A Bose mixture of 2 + 3 particles with masses 1 and 5

In the 3D continuum (ħ = 1), 2 bosons A of mass 1 and 3 bosons B of mass 5 attract through −g/r, with g = 3 for AA, 2 for BB and 1 for AB. Bound the lowest energy E at zero total momentum.

Final and intermediate bounds are rounded outwards (lower ones down, upper ones up). Gaps come from the printed bounds.

1. Sharing the kinetic energy. Give like pairs k = (pᵢ − pⱼ)/2, and unlike ones, with i in A, k = xpᵢ − ypⱼ, where x + y = 1. Each k is conjugate to its pair's separation, so if the kinetic energy is Σ ak², H is a sum of hydrogen atoms, each at least −g²/(4a). Let S and S′ be each species' sum of p², and ±Q its total momentum. Then Σ k² is (2S − Q²)/4 over AA, (3S′ − Q²)/4 over BB, and 3x²S + 2y²S′ + 2xyQ² over AB. Matching the kinetic energy fixes the three a. The best x below comes from a scan.
x = 5/6: (2/17)(2S − Q²)/4 + (2/17)(3S′ − Q²)/4 + (18/85)(25S/12 + S′/18 + 5Q²/18) = S/2 + S′/10,
so E ≥ −(3²/(2/17) + 3·2²/(2/17) + 6·1²/(18/85))/4 = −1241/24 ≥ −51.71.
x = 0.77: (81266/383645)(2S − Q²)/4 + (39162/383645)(3S′ − Q²)/4 + (17000/76729)(1.7787S + 0.1058S′ + 0.3542Q²) = S/2 + S′/10,
so E ≥ −(3²/(81266/383645) + 3·2²/(39162/383645) + 6·1²/(17000/76729))/4 ≥ −46.79.

2. Local energy. For ψ > 0, E is at least the least Hψ/ψ (Barta). Take a product of e^(−cr) over pairs, with c = μg and μ the reduced mass. Every 1/r cancels, each pair leaves −c²/(2μ), and each angle leaves −w cos θ, with w the product of the corner's two c over its mass. Maximize each triangle's three angles together. With unit vectors eᵢ along the opposite sides, taken round the triangle, Σ wᵢ cos θᵢ = w₁w₂w₃(Σ 1/wᵢ² − |Σ eᵢ/wᵢ|²)/2. Drop the square, unless one 1/w outweighs the other two: then the maximum is on a line, the two larger w less the smallest. Here c = 3/2 for AA, 5 for BB and 5/6 for AB, and the pairs leave −9/4 − 3·5 − 6·(5/12) = −79/4.
Three triangles AAB: w = 5/4, 5/4, 5/36 give at most 5/4 + 5/4 − 5/36 ≤ 2.362
Six triangles ABB: w = 25/36, 5/6, 5/6 give at most ((5/6)·(5/6)/(25/36) + (5/6)·(25/36)/(5/6) + (5/6)·(25/36)/(5/6))/2 ≤ 1.195
One triangle BBB: w = 5, 5, 5 give at most 3·5/2 = 7.5
So E ≥ −79/4 − 3·2.362 − 6·1.195 − 7.5 ≥ −41.51.

3. Product states. Any state bounds E from above, by −V²/(4T) after the best dilation, where V is its attraction and T its kinetic energy less the centre of mass's. N particles of mass m add N(1/m − 1/17)⟨p²⟩/2 to T. Clouds from e^(−ar) and e^(−br) have ⟨1/r₁₂⟩ = ab(a² + 3ab + b²)/(a + b)³, which is 5a/8 at a = b. For e^(−ar²/2) and e^(−br²/2) it's 2√(ab/(π(a + b))). T is 16/17 of an A's ⟨p²⟩ plus 18/85 of a B's.
With A in e^(−r) and B in e^(−3r), T = 16/17 + (18/85)·9 = 242/85 and V = 3·5·1/8 + 6·5·3/8 + 6·3·(1² + 3·3 + 3²)/4³ ≥ 18.468. So E ≤ −18.468²/(4·(242/85)) ≤ −29.94.
With A in e^(−r²/2) and B in e^(−4r²), T = 1.5·(16/17 + (18/85)·8) = 336/85 and V = (2/√π)(3·√(1/2) + 6·√4 + 6·√(8/9)) ≥ 22.317. So E ≤ −22.317²/(4·(336/85)) ≤ −31.49.

Result: −41.51 ≤ E ≤ −31.49. Relative to the trial state's total binding, 31.49, the gaps are 64.2% (shared kinetic energy at x = 5/6), 48.6% (shared kinetic energy at x = 0.77) and 31.8% (local energy). Alone, each species' energy is at least −N²(N − 1)mg²/16 (Hall–Post), or −9/4 − 45/2 in all, so mixing gains at least 6.74.

Second case. 2 bosons A of mass 1 and 3 bosons B of mass 5 attract through −g/r, with g = 1 for AA, 1 for BB and 4 for AB.

1. Sharing the kinetic energy.
x = 5/6: (2/17)(2S − Q²)/4 + (2/17)(3S′ − Q²)/4 + (18/85)(25S/12 + S′/18 + 5Q²/18) = S/2 + S′/10,
so E ≥ −(1²/(2/17) + 3·1²/(2/17) + 6·4²/(18/85))/4 = −731/6 ≥ −121.9.
x = 2/3: 0.3625(2S − Q²)/4 + (1/16)(3S′ − Q²)/4 + (153/640)(4S/3 + 2S′/9 + 4Q²/9) = S/2 + S′/10,
so E ≥ −(1²/0.3625 + 3·1²/(1/16) + 6·4²/(153/640))/4 ≥ −113.1.

2. Local energy. Here c = 1/2 for AA, 5/2 for BB and 10/3 for AB, and the pairs leave −1/4 − 3·(5/4) − 6·(20/3) = −44.
Three triangles AAB: w = 5/3, 5/3, 20/9 give at most ((20/9)·(5/3)/(5/3) + (20/9)·(5/3)/(5/3) + (5/3)·(5/3)/(20/9))/2 ≤ 2.848
Six triangles ABB: w = 100/9, 5/3, 5/3 give at most ((100/9)·(5/3)/(5/3) + (100/9)·(5/3)/(5/3) + (5/3)·(5/3)/(100/9))/2 ≤ 11.24
One triangle BBB: w = 5/4, 5/4, 5/4 give at most 3·(5/4)/2 = 1.875
So E ≥ −44 − 3·2.848 − 6·11.24 − 1.875 ≥ −121.9.

3. Product states. T is 16/17 of an A's ⟨p²⟩ plus 18/85 of a B's.
With A in e^(−4r) and B in e^(−7r), T = (16/17)·16 + (18/85)·49 = 2162/85 and V = 5·4/8 + 3·5·7/8 + 24·4·7·(4² + 3·4·7 + 7²)/11³ ≥ 90.852. So E ≤ −90.852²/(4·(2162/85)) ≤ −81.1.
With A in e^(−3r²/2) and B in e^(−4r²), T = 1.5·((16/17)·3 + (18/85)·8) = 576/85 and V = (2/√π)(√(3/2) + 3·√4 + 24·√(24/11)) ≥ 48.153. So E ≤ −48.153²/(4·(576/85)) ≤ −85.5.

Result: −113.1 ≤ E ≤ −85.5. Relative to the trial state's total binding, 85.5, the gaps are 42.6% (shared kinetic energy at x = 5/6), 32.3% (shared kinetic energy at x = 2/3) and 42.6% (local energy). Alone, each species' energy is at least −N²(N − 1)mg²/16 (Hall–Post), or −1/4 − 45/8 in all, so mixing gains at least 79.6.

Third case. 2 bosons A of mass 1 and 3 bosons B of mass 5 attract through −g/r, with g = 1 for AA, 3 for BB and 1 for AB.

1. Sharing the kinetic energy.
x = 5/6: (2/17)(2S − Q²)/4 + (2/17)(3S′ − Q²)/4 + (18/85)(25S/12 + S′/18 + 5Q²/18) = S/2 + S′/10,
so E ≥ −(1²/(2/17) + 3·3²/(2/17) + 6·1²/(18/85))/4 = −799/12 ≥ −66.59.
x = 0.86: (7946/102245)(2S − Q²)/4 + (12522/102245)(3S′ − Q²)/4 + (4250/20449)(2.2188S + 0.0392S′ + 0.2408Q²) = S/2 + S′/10,
so E ≥ −(1²/(7946/102245) + 3·3²/(12522/102245) + 6·1²/(4250/20449))/4 ≥ −65.55.

2. Local energy. Here c = 1/2 for AA, 15/2 for BB and 5/6 for AB, and the pairs leave −1/4 − 3·(45/4) − 6·(5/12) = −73/2.
Three triangles AAB: w = 5/12, 5/12, 5/36 give at most 5/12 + 5/12 − 5/36 ≤ 0.6945
Six triangles ABB: w = 25/36, 5/4, 5/4 give at most ((5/4)·(5/4)/(25/36) + (5/4)·(25/36)/(5/4) + (5/4)·(25/36)/(5/4))/2 ≤ 1.820
One triangle BBB: w = 45/4, 45/4, 45/4 give at most 3·(45/4)/2 ≤ 16.88
So E ≥ −73/2 − 3·0.6945 − 6·1.820 − 16.88 ≥ −66.39.

3. Product states. T is 16/17 of an A's ⟨p²⟩ plus 18/85 of a B's.
With A in e^(−2r) and B in e^(−9r), T = (16/17)·4 + (18/85)·81 = 1778/85 and V = 5·2/8 + 9·5·9/8 + 6·2·9·(2² + 3·2·9 + 9²)/11³ ≥ 63.153. So E ≤ −63.153²/(4·(1778/85)) ≤ −47.66.
With A in e^(−r²/2) and B in e^(−10r²), T = 1.5·(16/17 + (18/85)·20) = 132/17 and V = (2/√π)(√(1/2) + 9·√10 + 6·√(20/21)) ≥ 39.519. So E ≤ −39.519²/(4·(132/17)) ≤ −50.28.

Result: −65.55 ≤ E ≤ −50.28. Relative to the trial state's total binding, 50.28, the gaps are 32.4% (shared kinetic energy at x = 5/6), 30.4% (shared kinetic energy at x = 0.86) and 32.0% (local energy).